Order of two Bloch levels at Γ in a body-centred cubic lattice with space group I4̄3d

A particle in the infinite continuum has H = −∇² + V, with

V = −C₁
C₁ = cos 2x sin y cos z + cyclic

Lengths are in units of a/2π and energies of (2πħ/a)²/2m, for a cube of side a. Reciprocal vectors G = (h, j, l) have integer entries with h + j + l even, and |G|² = h² + j² + l².

At Bloch vector k = (0, 0, 0), sector A is even under (x, y, z) → (y + π/2, x + π/2, z + π/2) and (x, −y, −z + π). Sector B is odd under (−y + 3π/2, −x + π/2, z + π/2), (−z + π/2, y + π/2, −x + 3π/2) and (z + π/2, y + π/2, x + π/2). Bound their lowest levels, E_A and E_B, and Δ = E_B − E_A. “+ cyclic” adds the two images, under x → y → z → x, of all the terms before it in its sum.

Bounds are rounded outwards (lower ones down, upper ones up). Percentages and bounds on Δ come from the printed numbers.

Term by term V ≥ −(1×3) = −3, and subdividing the cell proves V ≥ v = −1.42.

Sector A has symmetrized waves of kinetic energy 0, 2, 4, …, of which 16 are needed.

function | kinetic energy t | mean square
f₁ = 1 | 0 | 1
f₂ = cos 2x − cos 2y | 4 | 1
f₃ = sin 2x cos y sin z + sin x sin 2y cos z | 6 | 1/4
f₄ = cos 2x sin y cos z + cos x cos 2y sin z | 6 | 1/4
f₅ = cos x sin y sin 2z | 6 | 1/8
f₆ = sin x cos y cos 2z | 6 | 1/8
f₇ = cos 2x cos 2z + cos 2y cos 2z | 8 | 1/2
f₈ = sin 3x sin 2y cos z − sin 2x cos 3y sin z | 14 | 1/4
f₉ = cos 3x sin y sin 2z − cos x sin 3y sin 2z | 14 | 1/4
f₁₀ = sin 2x cos y sin 3z − sin x sin 2y cos 3z | 14 | 1/4
f₁₁ = cos 4x + cos 4y | 16 | 1
f₁₂ = cos 4x cos 2y − cos 2x cos 4y | 20 | 1/2
f₁₃ = cos 4x cos 2z − cos 4y cos 2z | 20 | 1/2
f₁₄ = cos 3x sin 3y sin 2z | 22 | 1/8
f₁₅ = sin 3x sin 2y cos 3z + sin 2x cos 3y sin 3z | 22 | 1/4
f₁₆ = cos 4x cos 2y cos 2z + cos 2x cos 4y cos 2z | 24 | 1/4

C₁f₁ = f₄ + f₆
Vf₁ = −f₄ − f₆
C₁f₄ = (1/4) f₁ + (1/8) f₂ − (1/8) f₃ − (1/4) f₅ − (1/8) f₇ + (1/8) f₈ − (1/4) f₉ + (1/8) f₁₀ + (1/8) f₁₁ − (1/8) f₁₂ + (1/8) f₁₃ + (1/4) f₁₄ + (1/8) f₁₅ − (1/8) f₁₆
Vf₄ = −0.25 f₁ − 0.125 f₂ + 0.125 f₃ + 0.25 f₅ + 0.125 f₇ − 0.125 f₈ + 0.25 f₉ − 0.125 f₁₀ − 0.125 f₁₁ + 0.125 f₁₂ − 0.125 f₁₃ − 0.25 f₁₄ − 0.125 f₁₅ + 0.125 f₁₆

So f₁ has energy θ = 0, and squared couplings (after normalization) w₄ = 1²/4 = 0.25 and w₆ = 1²/8 = 0.125. Orthogonal to f₁ and f₄, H ≥ t + v ≥ 2 − 1.42 = 0.58. So E = −0.0685 is a lower bound if the Schur complement of H − E on f₁ and f₄ is nonnegative. Each other function lowers that by at most the product of its couplings over t + v − E, which leaves [[a, b], [b, c]], with
a = 0.0685 − 0.125/4.6485 ≥ 0.0416
c = 1.517125 − 0.015625/2.6485 − (3/256)/4.6485 − 0.0078125/6.6485 − 0.0234375/12.6485 − 0.015625/14.6485 − 0.015625/18.6485 − (3/256)/20.6485 − (1/256)/22.6485 ≥ 1.50303
b = −0.25
As a > 0 and ac ≥ b², E_A ≥ −0.0685. From above, f₁ + u f₄ has energy (−0.5 u + 1.5 u²)/(1 + 0.25 u²), and u = 0.17 gives E_A ≤ −0.0413.

Sector B starts at t = 2, 4, 10, …, of which six are needed.

function | t | mean square
g₁ = sin(x + y) + sin(x − y) + cyclic | 2 | 3
g₂ = cos 2x + cos 2y + cos 2z | 4 | 3/2
g₃ = cos 2x cos 2y cos 2z | 12 | 1/8
g₄ = sin 3x sin 2y cos z + cos 3x sin y sin 2z + cyclic | 14 | 3/4
g₅ = cos 3x cos 2y sin z + sin 3x cos y cos 2z + cyclic | 14 | 3/4
g₆ = cos 4x sin y cos z + cyclic | 18 | 3/8

C₁g₁ = (1/2) g₂ − (3/2) g₃ + (1/2) g₄
Vg₁ = −0.5 g₂ + 1.5 g₃ − 0.5 g₄
C₁g₂ = (1/4) g₁ + (1/2) g₅ + (1/2) g₆
Vg₂ = −0.25 g₁ − 0.5 g₅ − 0.5 g₆

Here θ = 2, and w₂ = 0.5²/2 = 0.125, w₃ = 1.5²/24 = 0.09375 and w₄ = 0.5²/4 = 0.0625. Keeping g₁ and g₂, with E = 1.922 below 10 − 1.42:
a = 0.078 − 0.09375/8.658 − 0.0625/10.658 ≥ 0.0613
c = 1.039 − 0.0625/10.658 − 0.03125/14.658 ≥ 1.031
b = −0.25
As a > 0 and ac ≥ b², E_B ≥ 1.922. From above, g₁ + u g₂ has energy (2 − 0.5 u + 2 u²)/(1 + 0.5 u²), and u = 0.24 gives E_B ≤ 1.940.

So far 1.9633 ≤ Δ ≤ 2.0085, which already puts A lower. Now let P project on a sector's n functions of least kinetic energy, listed above or not. Ritz's upper bound ignores the rest. Schur's lower bound keeps the couplings to them, but lowers V to −1.42 among them. Aronszajn's lowers W = V + 1.42 ≥ 0 to WP(PWP)⁻¹PW, and also bounds the second level, which Temple's inequality needs.

sector | n | Ritz (upper) | Schur | Aronszajn | Temple | (upper − best lower)/splitting | time
A | 1 | 0.000 | −0.081 | −0.077 | −0.647 | 3.9% | 4 ms
A | 3 | 0.000 | −0.081 | −0.077 | −0.202 | 3.9% | 4 ms
A | 7 | −0.06196 | −0.06224 | −0.06223 | −0.06386 | 0.014% | 4 ms
A | 18 | −0.06209 | −0.06222 | −0.06222 | −0.06317 | 0.0065% | 5 ms
A | 43 | −0.06220453 | −0.06220462 | −0.06220462 | −0.06220588 | 4.5×10⁻⁶% | 7 ms
B | 1 | 2.00 | 1.81 | 1.83 | 1.65 | 8.6% | 4 ms
B | 3 | 1.940 | 1.922 | 1.922 | 1.864 | 0.91% | 3 ms
B | 7 | 1.92494 | 1.92478 | 1.92478 | 1.92382 | 0.0081% | 3 ms
B | 16 | 1.9248036 | 1.9247990 | 1.9247990 | 1.9247380 | 0.00023% | 3 ms

Hence 1.98700353 ≤ Δ ≤ 1.98700822, and A is lower. Among all the levels at this k (uncertified), E_A is band 1 and E_B is band 7.

First-order perturbation theory gives Δ = 2. Second order gives 0 − 0.375/6 ≈ −0.06250 for A, which is provably too low, by about 0.015% of |Δ|. For B it gives 2 − 0.125/2 − 0.09375/10 − 0.0625/12 ≈ 1.92292, which is provably too low, by about 0.095% of |Δ|.

Against E_A ≈ −0.0622046, at n = 7 the Ritz value, −0.0619665, is 0.0002381 too high and the Schur bound, −0.0622311, is 0.0000265 too low. The omitted part of the state has mean kinetic energy 14 and mean potential −0.1 (uncertified), where the bound assumes −1.42. Giving every omitted function the least of their kinetic energies, 8, makes the Schur bound −0.0625206, which multiplies its error by 12. Using the floor −3 instead makes the Schur bound −0.0622722, which multiplies its error by 2.6.